A moment hierarchy for spins 7/2 on a truncated cube

All 24 sites have spin s = 7/2. H = Σ J Sᵢ·Sⱼ over 36 bonds:
J = 1 on the path 1–2–…–24, 1–3, 1–17, 2–11, 4–6, 5–20, 7–9, 8–24, 10–12, 13–15, 14–23, 16–18, 19–21, 22–24
It has 4.7×10²¹ states and 48 site symmetries. Enclose its ground-state energy E₀.

Bounds are rounded outwards (lower ones down, upper ones up). Gaps and percentages come from the printed bounds.

Luttinger–Tisza. The matrix J has det(x − J) = x⁵(x + 2)⁵(x + 1)³(x − 1)(x − 2)³(x − 3)(x² − x − 4)³. Its lowest eigenvalue is −2 (5-fold), so J + μ ⪰ 0 for μ = 2. Then H + ½Σ μSᵢ² is a sum of squares, and E₀ ≥ −½Σ μ s(s+1) = −½(24×2×15.75) ≥ −378.00. With s² instead, unentangled states have ⟨H⟩ ≥ −294.00.

Or split H into solvable pieces and their symmetry images, and add up the minima. S(A) sums the spins on the sites A:
  0.5 S(1,2,3)² ≥ 0.5×(1/2)×(3/2) = 0.375 [8 images]
  S₁·S₁₇ ≥ −(7/2)×(7/2 + 1) = −15.75 [12 images]
Subtract the squares' s(s+1) terms, 12×15.75 = 189. So E₀ ≥ 8×0.375 − 12×15.75 − 189 = −375. Luttinger–Tisza's optimum would make 0.5 S(1,2,3)² ≈ 0.00, below its minimum.

Matrix-product states of spin 1 keeping 10, 30, 100 and 300 multiplets (210 s) certify E₀ ≤ −298.53, −317.95, −323.77 and −326.02. From below, minimize ⟨H⟩ over moments that obey ⟨O†O⟩ ≥ 0 for O in a growing span of operators, and two commutator conditions that any ground state meets. Quadratics are Sᵢ·Sⱼ, Sᵢ×Sⱼ and the symmetric traceless tensors SᵢᵃSⱼᵇ (also with i = j). Gaps are relative to the best trial energy, −326.02:
  the identity and the 24 spins, which is Luttinger–Tisza with the best μ (11 moments, <0.1 s): E₀ ≥ −378.00, gap 16%
  + quadratics on the 36 bonds (100 moments, <0.1 s): E₀ ≥ −335.85, gap 3.0%
  + quadratics on 84 pairs within distance 2 (288 moments, 0.4 s): E₀ ≥ −334.54, gap 2.6%
  + quadratics on all 276 pairs (899 moments, 7 s): E₀ ≥ −334.07, gap 2.5%
  + ⟨[H, Sᵢ·Sⱼ×Sₖ]⟩ = 0 (899 moments, 6 s): E₀ ≥ −334.06, gap 2.5%
  + ⟨[O†, [H, O]]⟩ ≥ 0 (899 moments, 15 s): E₀ ≥ −333.29, gap 2.2%
  + Sᵢ(Sⱼ·Sₖ) and Sᵢ·Sⱼ×Sₖ on connected sites (1653 moments, 21 s): E₀ ≥ −330.26, gap 1.3%
So −13.761 ≤ E₀/24 ≤ −13.584. Entanglement gains at least −294 + 326.02 = 32.02, and the enclosure's width, 4.24, is 13% of that.

The quadratics gain 43.93 in reaching −334.07. That bound falls to −336.27 (5% of the gain lost) without Sᵢ·Sⱼ, falls to −373.24 (89% of the gain lost) without Sᵢ×Sⱼ and barely changes without the tensors.

Uncertified mean ⟨Sᵢ·Sⱼ⟩ in the last relaxation (trial state in brackets), for 228 of the 276 pairs:
  distance 1: −6.85 (−6.81) on 24 pairs like 1–2, −13.81 (−13.55) on 12 pairs like 1–17
  distance 2: 5.88 (5.77) on 48 pairs like 1–4
  distance 3: −4.33 (−7.95) on 24 pairs like 1–5, −1.34 (2.41) on 24 pairs like 1–6, −5.73 (−5.56) on 24 pairs like 1–15
  distance 4: 1.28 (−2.49) on 48 pairs like 1–7
  distance 5: −2.48 (5.00) on 12 pairs like 1–8
  distance 6: 2.45 (−5.05) on 12 pairs like 1–24
The pieces' gap of 15% arises as the trial state's unrounded correlations give 0.5 S(1,2,3)² ≈ 3.2 against 0.375 and S₁·S₁₇ ≈ −13.5 against −15.75.

With ⟨H⟩ at most the trial energy, quadratics and commutators certify that in any ground state ⟨Sᵢ·Sⱼ⟩, averaged over the 24 pairs like 1–2, is in [−7.13, −6.42], out of [−15.75, 12.25]. Likewise S(S+1) ≤ 69.1, so the total spin is at most 7.